A lower bound on the ¹D energy of Ti¹⁶⁺ from three moments of the distance between electrons

In Ti¹⁶⁺, N = 6 electrons move around a fixed nucleus of charge Z = 22. In atomic units their nonrelativistic Hamiltonian is H = Σ h_i + Σ 1/r_ij, with h = −½∇² − Z/r and the second sum over the 15 pairs. We bound E, the lowest energy with total spin S = 0, orbital angular momentum L = 2 and even parity, in the continuum and not just in a basis set. H conserves those and the z components of S and L, so we fix them all. States and levels of H always mean those of this sector. Working is shown rounded, but the final bounds have been verified in interval arithmetic from the exact integrals. Bounds on E are rounded outwards, and the windows between them come from the printed numbers. Some other working uses unrounded values, so its last digits may not match, and a number printed as zero may only be small.

Shells and pairs
The levels of h are −Z²/2n², which is −242 for the K shell (1s) and −60.5 for the L shell (2s and 2p). Call everything orthogonal to them external, or X. There h ≥ −Z²/18 = −26.9. The lowest occupation of the shells is K²L⁴, with a one-electron energy of −(3/2)Z² = −726. It has two ¹D terms, from the configurations A = 1s² 2s² 2p² and B = 1s² 2p⁴.

The mean of any function of r₁₂ in a pair state is a combination of the direct and exchange radial integrals F^k and G^k of its k-th Legendre component. For Z = 1 these are:
integral | r₁₂ | 1/r₁₂ | 1/r₁₂²
F⁰(1s,1s) | 35/16 | 5/8 | 2/3
F⁰(1s,2s) | 1007/162 | 17/81 | 0.09007
G⁰(1s,2s) | −896/19683 | 16/729 | 512/10935
F⁰(1s,2p) | 2549/486 | 59/243 | 0.08833
G¹(1s,2p) | −896/2187 | 112/2187 | 256/3645
F⁰(2s,2s) | 2167/256 | 77/512 | 4/105
F⁰(2s,2p) | 2001/256 | 83/512 | 17/420
G¹(2s,2p) | −837/256 | 45/512 | 3/56
F⁰(2p,2p) | 1815/256 | 93/512 | 11/210
F²(2p,2p) | −165/256 | 45/512 | 2/21

They scale as 1/Z, Z and Z². Here are the pair states at Z = 22, with the mean number of pairs that the ¹D terms have in each.
pair | number in A | number in B | integrals | ⟨r₁₂⟩ | ⟨1/r₁₂⟩ | ⟨1/r₁₂²⟩
1s² ¹S | 1 | 1 | F⁰ | 0.09943 | 13.75 | 322.7
1s2s ¹S | 1 | 0 | F⁰ + G⁰ | 0.2805 | 5.100 | 66.25
1s2s ³S | 3 | 0 | F⁰ − G⁰ | 0.2846 | 4.134 | 20.93
1s2p ¹P° | 1 | 2 | F⁰ + (1/3)G¹ | 0.2322 | 5.717 | 54.08
1s2p ³P° | 3 | 6 | F⁰ − (1/3)G¹ | 0.2446 | 4.966 | 31.42
2s² ¹S | 1 | 0 | F⁰ | 0.3848 | 3.309 | 18.44
2s2p ¹P° | 1 | 0 | F⁰ + (1/3)G¹ | 0.3058 | 4.211 | 28.23
2s2p ³P° | 3 | 0 | F⁰ − (1/3)G¹ | 0.4048 | 2.922 | 10.95
2p² ¹S | 0 | 1/3 | F⁰ + (2/5)F² | 0.3105 | 4.770 | 43.79
2p² ³P | 0 | 3 | F⁰ − (1/5)F² | 0.3281 | 3.609 | 16.13
2p² ¹D | 1 | 8/3 | F⁰ + (1/25)F² | 0.3211 | 4.073 | 27.20
The pairs 2s² ¹S and 2p² ¹S have the same symmetry. The element between them, −G¹(2s,2p)/√3, is 0.08580 for r₁₂, −1.116 for 1/r₁₂ and −14.97 for 1/r₁₂². That is all that connects A and B, with a factor √3/3.

The upper bound
Summed over the pairs, the repulsion is 13.75 + 5.100 + 3·4.134 + 5.717 + 3·4.966 + 3.309 + 4.211 + 3·2.922 + 4.073 = 72.2 in A, likewise 78.3 in B, and −0.6 between them. The lower eigenvalue of that matrix is 72.2, so the hydrogenic state has the energy −653.8. With Z − q in place of Z in its orbitals, it has −(3/2)(Z² − q²) + 3.280(Z − q). That is least at q = 1.09, and gives E ≤ −655.6. Hydrogenic orbitals with the separate charges 21.7 for 1s, 20.4 for 2s and 19.4 for 2p, made orthogonal in order of n, give E ≤ −656.6 from A alone.

A first lower bound
Bazley's inequality says that 1/r₁₂ ≥ Π(Π r₁₂ Π)⁻¹Π for any projector Π on pair states. For each pair we may choose Π according to where the other electrons are, since that commutes with everything that acts on the pair. Take Π to project on the KK, KL or LL pair states, whichever makes the number of K electrons 2. The resulting Hamiltonian conserves the occupation of the shells. With two K electrons, each pair within the K and L shells keeps a repulsion of 1/⟨r₁₂⟩. The exception is 2s² ¹S with 2p² ¹S, whose 2 × 2 matrix has to be inverted. That gives them 2.770 and 3.432, with −0.7652 between them. All other pairs keep nothing.

In K²L⁴ the repulsion kept is 10.06 + 3.565 + 3·3.513 + 4.307 + 3·4.088 + 2.770 + 3.271 + 3·2.470 + 3.114 = 57.3 in A, likewise 61.8 in B, and −0.4 between them. The lower eigenvalue of that matrix is 57.3, which gives an energy of −668.7. In K²L³X, the K and L electrons must have spin 1/2. Of such terms, 1s² 2s² 2p with 1s² 2p³ ²P° keeps the least repulsion, 10.06 + 3.565 + 3·3.513 + (1/2)·4.307 + (3/2)·4.088 + 2.770 + (1/2)·3.271 + (3/2)·2.470 = 40.6 in 1s² 2s² 2p, likewise 44.4 in 1s² 2p³, and −0.6 between them. The lower eigenvalue of that matrix is 40.5. In the same way, each other occupation that occurs in the sector has a floor under its energy.
occupation | one-electron energy ≥ | lowest term | repulsion kept | floor
K²L³X | −692.4 | 1s² 2s² 2p with 1s² 2p³ ²P° | 40.5 | −651.9
K²L²X² | −658.8 | 1s² 2s² with 1s² 2p² ¹S | 26.8 | −632.0
KL⁵ | −544.5 | – | 0 | −544.5
KL⁴X | −510.9 | – | 0 | −510.9
KL³X² | −477.3 | – | 0 | −477.3
L⁶ | −363.0 | – | 0 | −363.0
L⁵X | −329.4 | – | 0 | −329.4
L⁴X² | −295.8 | – | 0 | −295.8
Of the remaining occupations that symmetry doesn't rule out, K²LX³ has the lowest floor, −608.1.
Every floor is higher, so E ≥ −668.8.

Spending the spare energy
The other occupations have energy to spare, and we can trade it for more repulsion in the lowest one. Write V = 1/r₁₂, W = Π(Π r₁₂ Π)⁻¹Π and Q = 1 − Π. Bazley's inequality loses Δ = ΠVΠ − W. For any operator Y, expanding (1 − r₁₂Y)†V(1 − r₁₂Y) ≥ 0 gives V ≥ Y + Y† − Y†r₁₂Y. With Y = (1 − τ)W + τVΠ, that is V ≥ ΠVΠ − (1 − τ)²Δ + τ(QVΠ + ΠVQ). The last term takes the pair out of Π, and we remove it by completing a square with any κ > 0:
V ≥ ΠVΠ − (1 − τ)²Δ − τ²σ²/κ − κQ, where σ² = ΠV²Π − (ΠVΠ)².
The best τ is Δκ/(Δκ + σ²), which recovers τΔ. In return, a pair that is outside Π now attracts with strength κ. We use this only where the other electrons' shells are those of K²L⁴ less a pair in Π, with its own κ and τ for KK, KL and LL pairs, and keep Bazley's inequality elsewhere.

For example, 1s2p ³P° has Δ = 4.966 − 1/0.2446 = 0.878 and σ² = 31.42 − 4.966² = 6.76. For small κ a class of pairs recovers about κΔ²/σ². Summed over the pairs:
pairs | Δ | σ² | Δ²/σ² in A
KK | 3.69 | 134 | 0.10
KL | 7.44 in A, 8.09 in B | 93.4 in A, 83.3 in B | 0.59
LL | 3.79 in A, 4.69 in B, −0.203 between | 34.6 in A, 44.2 in B, −3.44 between | 0.42

Each other occupation pays for every pair whose removal leaves the same shells as removing a pair from K²L⁴. Its spare energy, the height of its floor above −668.7, has to cover both that payment and the gain in the bound.
occupation | spare energy | payment
K²L³X | 16.8 | 2κ_KL + 3κ_LL
K²L²X² | 36.7 | κ_LL
KL⁵ | 124.2 | 5κ_KK + 10κ_KL
KL⁴X | 157.9 | κ_KK + 4κ_KL
KL³X² | 191.5 | κ_KL
L⁶ | 305.7 | 15κ_KK
L⁵X | 339.4 | 5κ_KK
L⁴X² | 373.0 | κ_KK

The occupation with the least to spare for each payment is K²L³X. A unit of its spare energy buys at first 0.59/2 = 0.30 from KL pairs or 0.42/3 = 0.14 from LL pairs. It pays nothing for KK pairs, so only the other occupations limit κ_KK. We optimize the prices in several forms, to two digits, and note which occupation has the least left over.
form | κ_KK | κ_KL | κ_LL | least left over | gain
all equal | 2.8 | 2.8 | 2.8 | K²L³X | 2.5
only KK pairs | 20 | 0 | 0 | L⁶ | 1.3
only KK and KL pairs | 10 | 6.7 | 0 | K²L³X | 3.4
only KK and LL pairs | 20 | 0 | 4.7 | K²L³X | 2.6
all free | 14 | 4.7 | 1.3 | K²L³X | 3.5

The proof
KK pairs: σ²/κ is 134/14 = 9.54, so take τ = 0.28 ≈ 3.69/(3.69 + 9.54). The loss is 0.72²·3.69 + 0.28²·9.54 = 2.66.
KL pairs: σ²/κ is 93.4/4.7 = 19.9, so take τ = 0.27 ≈ 7.44/(7.44 + 19.9). The loss is 0.73²·7.44 + 0.27²·19.9 = 5.41 in A, 5.60 in B.
LL pairs: σ²/κ is 34.6/1.3 = 26.6, so take τ = 0.12 ≈ 3.79/(3.79 + 26.6). The loss is 0.88²·3.79 + 0.12²·26.6 = 3.32 in A, 4.12 in B, −0.195 between.
So K²L⁴ keeps a repulsion of 60.8 in A, 65.9 in B and −0.4 between them, with the lower eigenvalue 60.8, for an energy of −665.2. After paying, the lowest other floors are −651.9 − 2·4.7 − 3·1.3 = −665.2 for K²L³X, −544.5 − 5·14 − 10·4.7 = −661.5 for KL⁵ and −632.0 − 1.3 = −633.3 for K²L²X².

Result
−665.3 ≤ E ≤ −656.6. The window of 8.7 is 12% of the hydrogenic state's repulsion, where Bazley's inequality alone left 12.2.